An exciton in a spherical nanocrystal with an ionized acceptor

An electron (1) and a hole (2) have the mass ratio m₂/m₁ = 4. In excitonic units, without image forces, H = −0.4∇₁² − 0.1∇₂² + 2/r₁ − 2/r₂ − 1/r₁₂, in the continuum ball r < 1, with ψ = 0 at its wall. Enclose E, the lowest L = 0 level.

Bounds are rounded outwards (lower ones, floors and orbital energies down, and upper ones and Ritz values up). Gaps and differences come from the printed numbers.

With T₁ and T₂ the kinetic terms, 0.4T₁ + 0.02T₂ − 1/r₁₂ is hydrogen-like with 1/μ = 0.324, so it's at least −μ/2 ≥ −1.55. The rest, with 0.6T₁ and 0.98T₂, has independent particles. Their orbitals, bounded by local energies and named as in hydrogen, put floors under the first levels. The last column is an estimate from above, from the largest basis below.
level | orbitals | their energies | floor | Ritz value
1 | 1s 1s | 6.63, −10.21 | −5.13 | −3.70
2 | 1s 2s | 6.63, −2.34 | 2.74 | 4.26
3 | 2s 1s | 15.23, −10.21 | 3.47 | 7.36
4 | 2p 2p | 8.40, −2.45 | 4.40 | 8.49
5 | 1s 3s | 6.63, 1.66 | 6.74 | 9.02
Given a floor ρ under level 2, Temple's inequality is E ≥ ⟨H⟩ − variance/(ρ − ⟨H⟩) for ⟨H⟩ < ρ. Lehmann's method optimizes it, and can use any later floor that exceeds the previous level's Ritz value, as at level 2.

Let x₁, x₂ and x₁₂ be the distances in units of the radius. Trial functions are (1 − x₁)(1 − x₂) times a polynomial Q in them.
Q = 1 has, in the unit ball, ⟨−½∇₁²⟩ = 5, ⟨−½∇₂²⟩ = 5, ⟨1/x₁⟩ = 5/2, ⟨1/x₂⟩ = 5/2 and ⟨1/x₁₂⟩ = 25/14. In H these count 0.8, 0.2, 2, −2 and −1 times. So ⟨H⟩ ≈ 4.000 + 1.000 + 5.000 − 5.000 − 1.786, and E ≤ 3.22. That is above the floor 2.74, so Temple's bound is void.
Q = −1 + x₂ has ⟨−½∇₁²⟩ = 5, ⟨−½∇₂²⟩ = 7, ⟨1/x₁⟩ = 5/2, ⟨1/x₂⟩ = 7/2 and ⟨1/x₁₂⟩ = 133/66. So ⟨H⟩ ≈ 4.000 + 1.400 + 5.000 − 7.000 − 2.015, and E ≤ 1.39. With variance 48.41, Temple subtracts 48.41/1.355: E ≥ −34.4, which is weaker than level 1's floor.
Q = −4 − 2x₁ + 13x₂ + x₁² + x₁x₂ − 11x₂² + x₂x₁₂ has ⟨−½∇₁²⟩ ≈ 5.12835, ⟨−½∇₂²⟩ ≈ 18.9346, ⟨1/x₁⟩ = 693385/298906, ⟨1/x₂⟩ ≈ 5.81443 and ⟨1/x₁₂⟩ = 665525/298906. So ⟨H⟩ ≈ 4.103 + 3.787 + 4.639 − 11.629 − 2.227, and E ≤ −1.32. With variance 53.65, Temple subtracts 53.65/4.067: E ≥ −14.6, which is weaker than level 1's floor.

All Q up to a given degree, with gaps relative to ⟨1/r₁₂⟩ ≈ 2.19:
degree | functions | level whose floor is used | Lehmann lower | Ritz upper | relative gap | seconds, given the integrals
0 | 1 | – | no bound | 3.22 | – | 0.003
1 | 4 | 2 | −19 | 0.7 | 9.0 | 0.008
2 | 10 | 2 | −10.4 | −1.5 | 4.1 | 0.007
3 | 20 | 2 | −8.7 | −2.86 | 2.7 | 0.007
4 | 35 | 2 | −6.4 | −3.48 | 1.3 | 0.008
5 | 56 | 2 | −4.37 | −3.665 | 0.32 | 0.01
7 | 120 | 2 | −3.719 | −3.70543 | 0.0062 | 0.01
9 | 220 | 2 | −3.70610 | −3.70594 | 7.3e-5 | 0.04
The first of these printed bounds to beat the floor −5.13 is at degree 5.

At degree 5, keeping only some powers of x₁₂, with the best Ritz value standing for E:
powers | functions | Lehmann | Ritz | E − Lehmann | Ritz − E
0 only | 21 | −4.55 | −3.644 | 0.84 | 0.062
0, 2, 4 | 34 | −4.53 | −3.658 | 0.82 | 0.048
0, 1 | 36 | −4.42 | −3.664 | 0.71 | 0.042

The best function's kinetic energies are 4.087 and 10.06, and the central charge contributes 4.386 and −20.05 (uncertified). As the radius varies:
radius | lower | upper
0.6 | 5.1222 | 5.1223
0.8 | −0.8351 | −0.8349
1 | −3.7061 | −3.7059
1.2 | −5.3327 | −5.3316
So E changes sign between 0.6 and 0.8.